Where Temple's bound loses for ¹Σ⁺, ³Σ⁺ and ³Π in He₃H⁵⁺ (line with spacings R, 2R and R, R = 1.25 bohr)

Two electrons move in the continuum around fixed nuclei: He(1), He(2), H and He(3) lie on a line in that order, with spacings R, 2R and R, where R = 1.25. In atomic units Ĥ = h₁ + h₂ + 1/r₁₂, with h = −∇²/2 − 2/r_He(1) − 2/r_He(2) − 1/r_H − 2/r_He(3). Energies omit the nuclear repulsion, 2/1.25 + 4/1.25 + 2/2.5 + 2/3.75 + 4/3.75 + 4/5 = 8. The point group is C∞v, of whose rotations about the z axis only multiples of 45° are used to sort the states. In each of the sectors ¹Σ⁺ (totally symmetric), ³Σ⁺ and ³Π (transforming like x), the levels are E₀ ≤ E₁ ≤ …, with each multiplet counted once. How is a trial function's residual spread over kinetic energy, and what does weighting it gain?

Bounds are rounded outwards (lower ones and ρ down, upper ones up), and gaps and percentages come from the printed numbers. Gaps, w and w·m are rounded up, and shares of ‖r‖² down.

Certified lower bounds on the levels of h include −4.783 (1σ), −3.836 (2σ), −3.589 (3σ), −2.695 (4σ), −2.423 (1π), −2.026 (2π) and −1.643 (3π). Their sums bound the levels of Ĥ, as the repulsion is positive. Bazley's projection, 1/r₁₂ ≥ (Q r₁₂ Q)⁻¹ with Q spanned by the pairs of 38 orbitals, restores part of it:

sector | some low configurations without repulsion | Bazley's E₀ ≥ | Bazley's E₁ ≥
¹Σ⁺ | (1σ)² −9.566, 1σ 2σ −8.619, 1σ 3σ −8.372 | −8.548 | −8.360
³Σ⁺ | 1σ 2σ −8.619, 1σ 3σ −8.372, 1σ 4σ −7.478 | −8.362 | −7.702
³Π | 1σ 1π −7.206, 1σ 2π −6.809, 1σ 3π −6.426 | −6.658 | −6.472

For a normalized ψ of K symmetrized correlated Gaussians, λ = ⟨Ĥ⟩ is an upper bound and r = (Ĥ − λ)ψ is the residual. If λ < ρ ≤ E₁, then (Ĥ − E₀)(Ĥ − ρ) ≥ 0, which gives Temple's E₀ ≥ λ − ‖r‖²/(ρ − λ). Even with half its kinetic energy, h is certified to stay above −8.1. So with T the electrons' kinetic energy and any s > 0, Ĥ + c ≥ (T + s)/2 for c = 16.2 + s/2. Dividing the product by Ĥ + c discounts the residual's short wavelengths, and gives the weighted bound E₀ ≥ λ − μ(ρ + c)/(ρ − λ) for a certified μ ≥ 2⟨r|(T + s)⁻¹|r⟩. Both norms are rounded up far enough to cover the rounding of λ.

Both norms come from m(t) = ⟨r|exp(−tT)|r⟩, in which kinetic energies above about 1/t are damped: ‖r‖² = m(0), and μ must be at least 2∫exp(−st)m(t)dt over t > 0. That integrand is convex, so trapezoids overestimate it, and any μ ≥ Σ w·m will do. The weight w is exp(−st) times the lengths of the intervals beside t, with 2/s for the unbounded one. Each sector's first table has m for several bases, and that sum for the largest, all rounded up. Its second compares some smaller bases' gaps with their error, estimated by the height δ of their λ above the best one.

¹Σ⁺ has ρ = −8.36, s = 2 and c = 17.2:

t | m, K = 16 | m, K = 64 | m, K = 256 | w | w·m
0 | 3.26 | 1.14 | 0.169 | 5.00×10⁻⁶ | 8.45×10⁻⁷
5×10⁻⁶ | not computed | not computed | 0.0184 | 2.00×10⁻⁵ | 3.68×10⁻⁷
2×10⁻⁵ | not computed | not computed | 0.00733 | 9.50×10⁻⁵ | 6.97×10⁻⁷
0.0001 | not computed | 0.221 | 0.00219 | 0.000480 | 1.06×10⁻⁶
0.0005 | 0.875 | 0.0865 | 0.000639 | 0.00190 | 1.22×10⁻⁶
0.002 | 0.367 | 0.0298 | 0.000225 | 0.00947 | 2.14×10⁻⁶
0.01 | 0.118 | 0.00693 | 6.29×10⁻⁵ | 0.0471 | 2.97×10⁻⁶
0.05 | 0.0225 | 0.00134 | 1.23×10⁻⁵ | 0.172 | 2.12×10⁻⁶
0.2 | 0.00371 | 0.000188 | 1.55×10⁻⁶ | 0.637 | 9.88×10⁻⁷
1 | 0.000252 | 1.31×10⁻⁵ | 7.52×10⁻⁸ | 0.244 | 1.84×10⁻⁸

The sum is at most 1.25×10⁻⁵. With μ = 1.25×10⁻⁵ and λ = −8.487755 the gap is 1.25×10⁻⁵·8.84/0.127755 ≤ 0.000865, against Temple's 0.169/0.127755 ≤ 1.33. So E₀ ∈ [−8.488620, −8.487755].

K | λ | δ | ‖r‖² | μ | Temple gap/δ | weighted gap/δ
4 | −8.373 | 0.115 | 8.46 | 0.227 | 5659 | 1342
8 | −8.446 | 0.0418 | 4.86 | 0.0808 | 1352 | 199

³Σ⁺ has ρ = −7.702, s = 5 and c = 18.7:

t | m, K = 16 | m, K = 64 | m, K = 256 | w | w·m
0 | 4.30 | 1.14 | 0.168 | 5.00×10⁻⁶ | 8.40×10⁻⁷
5×10⁻⁶ | not computed | not computed | 0.0159 | 2.00×10⁻⁵ | 3.18×10⁻⁷
2×10⁻⁵ | not computed | not computed | 0.00647 | 9.50×10⁻⁵ | 6.15×10⁻⁷
0.0001 | not computed | 0.198 | 0.00191 | 0.000480 | 9.17×10⁻⁷
0.0005 | 1.68 | 0.0683 | 0.000545 | 0.00190 | 1.04×10⁻⁶
0.002 | 0.754 | 0.0237 | 0.000174 | 0.00941 | 1.64×10⁻⁶
0.01 | 0.260 | 0.00532 | 4.16×10⁻⁵ | 0.0457 | 1.91×10⁻⁶
0.05 | 0.0518 | 0.00104 | 7.42×10⁻⁶ | 0.148 | 1.10×10⁻⁶
0.2 | 0.00840 | 0.000172 | 1.01×10⁻⁶ | 0.203 | 2.06×10⁻⁷

The sum is at most 8.59×10⁻⁶. With μ = 8.59×10⁻⁶ and λ = −8.354384 the gap is 8.59×10⁻⁶·10.998/0.652384 ≤ 0.000145, against Temple's 0.168/0.652384 ≤ 0.258. So E₀ ∈ [−8.354529, −8.354384].

K | λ | δ | ‖r‖² | μ | Temple gap/δ | weighted gap/δ
2 | −7.845 | 0.509 | 8.83 | 0.516 | 121 | 78
4 | −8.171 | 0.183 | 9.52 | 0.280 | 111 | 36
8 | −8.280 | 0.0744 | 6.77 | 0.109 | 157 | 28
16 | −8.335 | 0.0194 | 4.30 | 0.0338 | 350 | 30

³Π has ρ = −6.472, s = 5 and c = 18.7 (its Gaussians also reach ³Φ, which Bazley's bound puts above −5.873):

t | m, K = 16 | m, K = 64 | m, K = 256 | w | w·m
0 | 2.58 | 0.761 | 0.168 | 2.00×10⁻⁵ | 3.36×10⁻⁶
2×10⁻⁵ | not computed | not computed | 0.0149 | 0.000100 | 1.49×10⁻⁶
0.0001 | not computed | 0.189 | 0.00644 | 0.000480 | 3.10×10⁻⁶
0.0005 | 1.14 | 0.0603 | 0.00243 | 0.00190 | 4.62×10⁻⁶
0.002 | 0.543 | 0.0239 | 0.00113 | 0.00941 | 1.07×10⁻⁵
0.01 | 0.174 | 0.00832 | 0.000413 | 0.0457 | 1.89×10⁻⁵
0.05 | 0.0502 | 0.00215 | 0.000102 | 0.148 | 1.51×10⁻⁵
0.2 | 0.0109 | 0.000355 | 1.92×10⁻⁵ | 0.203 | 3.90×10⁻⁶

The sum is at most 6.12×10⁻⁵. With μ = 6.12×10⁻⁵ and λ = −6.64462 the gap is 6.12×10⁻⁵·12.228/0.17262 ≤ 0.00434, against Temple's 0.168/0.17262 ≤ 0.974. So E₀ ∈ [−6.64896, −6.64462].

K | λ | δ | ‖r‖² | μ | Temple gap/δ | weighted gap/δ
4 | −6.512 | 0.133 | 4.63 | 0.114 | 870 | 262
8 | −6.586 | 0.0586 | 3.77 | 0.0684 | 564 | 125
16 | −6.627 | 0.0176 | 2.58 | 0.0262 | 946 | 117

At most 2.72 m(t) of ‖r‖² can lie at kinetic energies T < 1/t, so the rest lies higher. That share is shown for the largest basis, using a lower bound on its ‖r‖². The table also gives the factors by which the error and the two norms fall as K grows, and the enclosure's width relative to the ionization energy (the ion's ground energy, from a separate trial function, less this level's upper bound: −4.780 + 8.487 = 3.707 for ¹Σ⁺, −4.780 + 8.354 = 3.574 for ³Σ⁺, −4.780 + 6.644 = 1.864 for ³Π).

sector | share of ‖r‖² | K | δ falls by | μ by | ‖r‖² by | width | seconds for the largest basis
¹Σ⁺ | 1 − 2.72·0.0184/0.168 ≥ 70% at T > 200000 | 4 → 8 | 2.8 | 2.8 | 1.7 | 0.023% | 30
³Σ⁺ | 1 − 2.72·0.0159/0.167 ≥ 74% at T > 200000 | 4 → 16 | 9.4 | 8.3 | 2.2 | 0.0041% | 28
³Π | 1 − 2.72·0.0149/0.167 ≥ 75% at T > 50000 | 4 → 16 | 7.6 | 4.4 | 1.8 | 0.23% | 49